Order of two Bloch levels at M in a tetragonal lattice with space group P4

A particle in the infinite continuum has H = −∇² + V, with

V = 0.1 C₁ − 0.1 C₂ + 0.1 C₃ − 0.05 C₄
C₁ = cos x + cos y
C₂ = cos z
C₃ = cos x sin z + cos y sin z
C₄ = cos(2x − y) + cos(x + 2y)

The coordinates are the phases bᵢ·r of the cell's reciprocal basis, so ∇² = ∂x² + ∂y² + 1.5∂z², with energies in units of ħ²b₁²/2m. Reciprocal vectors G = (h, j, l) have integer entries, and |G|² = h² + j² + 1.5l².

At Bloch vector k = (1/2, 1/2, 0), sector A is even under (x, y, z) → (−y, x, z). Sector B is odd under (−y, x, z). Bound their lowest levels, E_A and E_B, and Δ = E_B − E_A.

Bounds are rounded outwards (lower ones down, upper ones up), and each term in a sum's upper bound is rounded up. Percentages and bounds on Δ come from the printed numbers.

Term by term V ≥ −(0.1×2 + 0.1×1 + 0.1×2 + 0.05×2) = −0.6, and subdividing the cell proves V ≥ v = −0.338.

Sector A has symmetrized waves of kinetic energy 0.5, 2, 2, …, of which ten are needed.

function | kinetic energy t | mean square
f₁ = cos(x/2) cos(y/2) | 0.5 | 1/4
f₂ = cos(x/2) cos(y/2) cos z | 2 | 1/8
f₃ = cos(x/2) cos(y/2) sin z | 2 | 1/8
f₄ = cos(3x/2 + y/2) + cos(x/2 − 3y/2) | 2.5 | 1
f₅ = cos(3x/2 − y/2) + cos(x/2 + 3y/2) | 2.5 | 1
f₆ = cos(3x/2 + y/2) sin z + cos(x/2 − 3y/2) sin z | 4 | 1/2
f₇ = cos(3x/2 − y/2) sin z + cos(x/2 + 3y/2) sin z | 4 | 1/2
f₈ = cos(3x/2) cos(3y/2) | 4.5 | 1/4
f₉ = cos(5x/2 − y/2) + cos(x/2 + 5y/2) | 6.5 | 1
f₁₀ = cos(5x/2 − 3y/2) + cos(3x/2 + 5y/2) | 8.5 | 1

C₁f₁ = f₁ + (1/4) f₄ + (1/4) f₅
C₂f₁ = f₂
C₃f₁ = f₃ + (1/4) f₆ + (1/4) f₇
C₄f₁ = (1/4) f₅ + (1/2) f₈ + (1/4) f₉ + (1/4) f₁₀
Vf₁ = 0.1 f₁ − 0.1 f₂ + 0.1 f₃ + 0.025 f₄ + 0.0125 f₅ + 0.025 f₆ + 0.025 f₇ − 0.025 f₈ − 0.0125 f₉ − 0.0125 f₁₀

So f₁ has energy θ = 0.5 + 0.1 = 0.6, and squared couplings (after normalization) w₂ = 0.1²/2 = 0.005, w₃ = 0.1²/2 = 0.005, w₄ = 0.025²×4 = 0.0025, w₅ = 0.0125²×4 = 0.000625, w₆ = 0.025²×2 = 0.00125, w₇ = 0.025²×2 = 0.00125, w₈ = 0.025² = 0.000625, w₉ = 0.0125²×4 = 0.000625 and w₁₀ = 0.0125²×4 = 0.000625. Orthogonal to f₁, H ≥ t + v ≥ 2 − 0.338 = 1.662. By the Schur complement, any E below 1.662 with Σ w/(t + v − E) ≤ θ − E is a lower bound. At E = 0.587 the sum is 0.01/1.075 + 0.003125/1.575 + 0.0025/3.075 + 0.000625/3.575 + 0.000625/5.575 + 0.000625/7.575 ≤ 0.0094 + 0.0020 + 0.0009 + 0.0002 + 0.0002 + 0.0001 = 0.0128, and θ − E = 0.013, so E_A ≥ 0.587. Temple's inequality, with variance Σw = 0.0175 and the second level at least 1.662, gives 0.6 − 0.0175/1.062 ≥ 0.583. V averages 0.1 in f₂, so f₁ + u f₂ has energy (0.6 − 0.1 u + 1.05 u²)/(1 + 0.5 u²), and u = 0.067 gives E_A ≤ 0.597.

Sector B starts at t = 0.5, 2, 2, …, of which ten are needed.

function | t | mean square
g₁ = sin(x/2) sin(y/2) | 0.5 | 1/4
g₂ = sin(x/2) sin(y/2) cos z | 2 | 1/8
g₃ = sin(x/2) sin(y/2) sin z | 2 | 1/8
g₄ = cos(3x/2 + y/2) − cos(x/2 − 3y/2) | 2.5 | 1
g₅ = cos(3x/2 − y/2) − cos(x/2 + 3y/2) | 2.5 | 1
g₆ = cos(3x/2 + y/2) sin z − cos(x/2 − 3y/2) sin z | 4 | 1/2
g₇ = cos(3x/2 − y/2) sin z − cos(x/2 + 3y/2) sin z | 4 | 1/2
g₈ = sin(3x/2) sin(3y/2) | 4.5 | 1/4
g₉ = cos(5x/2 − y/2) − cos(x/2 + 5y/2) | 6.5 | 1
g₁₀ = cos(5x/2 − 3y/2) − cos(3x/2 + 5y/2) | 8.5 | 1

C₁g₁ = −g₁ − (1/4) g₄ + (1/4) g₅
C₂g₁ = g₂
C₃g₁ = −g₃ − (1/4) g₆ + (1/4) g₇
C₄g₁ = (1/4) g₅ − (1/2) g₈ − (1/4) g₉ + (1/4) g₁₀
Vg₁ = −0.1 g₁ − 0.1 g₂ − 0.1 g₃ − 0.025 g₄ + 0.0125 g₅ − 0.025 g₆ + 0.025 g₇ + 0.025 g₈ + 0.0125 g₉ − 0.0125 g₁₀

Here θ = 0.5 − 0.1 = 0.4, and w₂ = 0.1²/2 = 0.005, w₃ = 0.1²/2 = 0.005, w₄ = 0.025²×4 = 0.0025, w₅ = 0.0125²×4 = 0.000625, w₆ = 0.025²×2 = 0.00125, w₇ = 0.025²×2 = 0.00125, w₈ = 0.025² = 0.000625, w₉ = 0.0125²×4 = 0.000625 and w₁₀ = 0.0125²×4 = 0.000625. E must stay below 2 − 0.338 = 1.662. At E = 0.389 the sum is 0.01/1.273 + 0.003125/1.773 + 0.0025/3.273 + 0.000625/3.773 + 0.000625/5.773 + 0.000625/7.773 ≤ 0.0079 + 0.0018 + 0.0008 + 0.0002 + 0.0002 + 0.0001 = 0.0110, and θ − E = 0.011, so E_B ≥ 0.389. Temple's inequality, with variance Σw = 0.0175, gives 0.4 − 0.0175/1.262 ≥ 0.386. V averages −0.1 in g₂, so g₁ + u g₂ has energy (0.4 − 0.1 u + 0.95 u²)/(1 + 0.5 u²), and u = 0.067 gives E_B ≤ 0.397.

So far −0.208 ≤ Δ ≤ −0.19, which already puts B lower. Now let P project on a sector's n functions of least kinetic energy, listed above or not. Ritz's upper bound ignores the rest. Schur's lower bound keeps the couplings to them, but lowers V to −0.338 among them. Aronszajn's lowers W = V + 0.338 ≥ 0 to WP(PWP)⁻¹PW, and also bounds the second level, which Temple's inequality needs.

sector | n | Ritz (upper) | Schur | Aronszajn | Temple | (upper − best lower)/splitting | time
A | 1 | 0.600 | 0.587 | 0.587 | 0.583 | 6.5% | 5 ms
A | 3 | 0.5934 | 0.5904 | 0.5904 | 0.5886 | 1.5% | 4 ms
A | 9 | 0.59122 | 0.59079 | 0.59080 | 0.58982 | 0.21% | 5 ms
A | 20 | 0.590908 | 0.590827 | 0.590827 | 0.590502 | 0.040% | 5 ms
A | 47 | 0.59083099 | 0.59083095 | 0.59083095 | 0.59083071 | 2.0×10⁻⁵% | 10 ms
B | 1 | 0.400 | 0.389 | 0.389 | 0.386 | 5.5% | 4 ms
B | 3 | 0.3934 | 0.3902 | 0.3903 | 0.3880 | 1.5% | 4 ms
B | 9 | 0.39097 | 0.39064 | 0.39064 | 0.38981 | 0.16% | 6 ms
B | 20 | 0.390745 | 0.390659 | 0.390659 | 0.390304 | 0.043% | 7 ms
B | 47 | 0.39066287 | 0.39066283 | 0.39066283 | 0.39066255 | 2.0×10⁻⁵% | 14 ms

Hence −0.20016816 ≤ Δ ≤ −0.20016808, and B is lower. Among all the levels at this k (uncertified), E_A is band 4 and E_B is band 1.

First-order perturbation theory gives Δ = −0.2. Second order gives 0.6 − 0.01/1.5 − 0.003125/2 − 0.0025/3.5 − 0.000625/4 − 0.000625/6 − 0.000625/8 ≈ 0.590718 for A, which is provably too low, by about 0.056% of |Δ|. For B it gives 0.4 − 0.01/1.5 − 0.003125/2 − 0.0025/3.5 − 0.000625/4 − 0.000625/6 − 0.000625/8 ≈ 0.390718, which is provably too high, by about 0.028% of |Δ|.

Against E_B ≈ 0.3906628, at n = 9 the Ritz value, 0.3909641, is 0.0003013 too high and the Schur bound, 0.3906462, is 0.0000166 too low. The omitted part of the state has mean kinetic energy 5.8 and mean potential −0.06 (uncertified), where the bound assumes −0.338. Giving every omitted function the least of their kinetic energies, 4.5, makes the Schur bound 0.3905040, which multiplies its error by 9.6. Using the floor −0.6 instead makes the Schur bound 0.3906285, which multiplies its error by 2.1.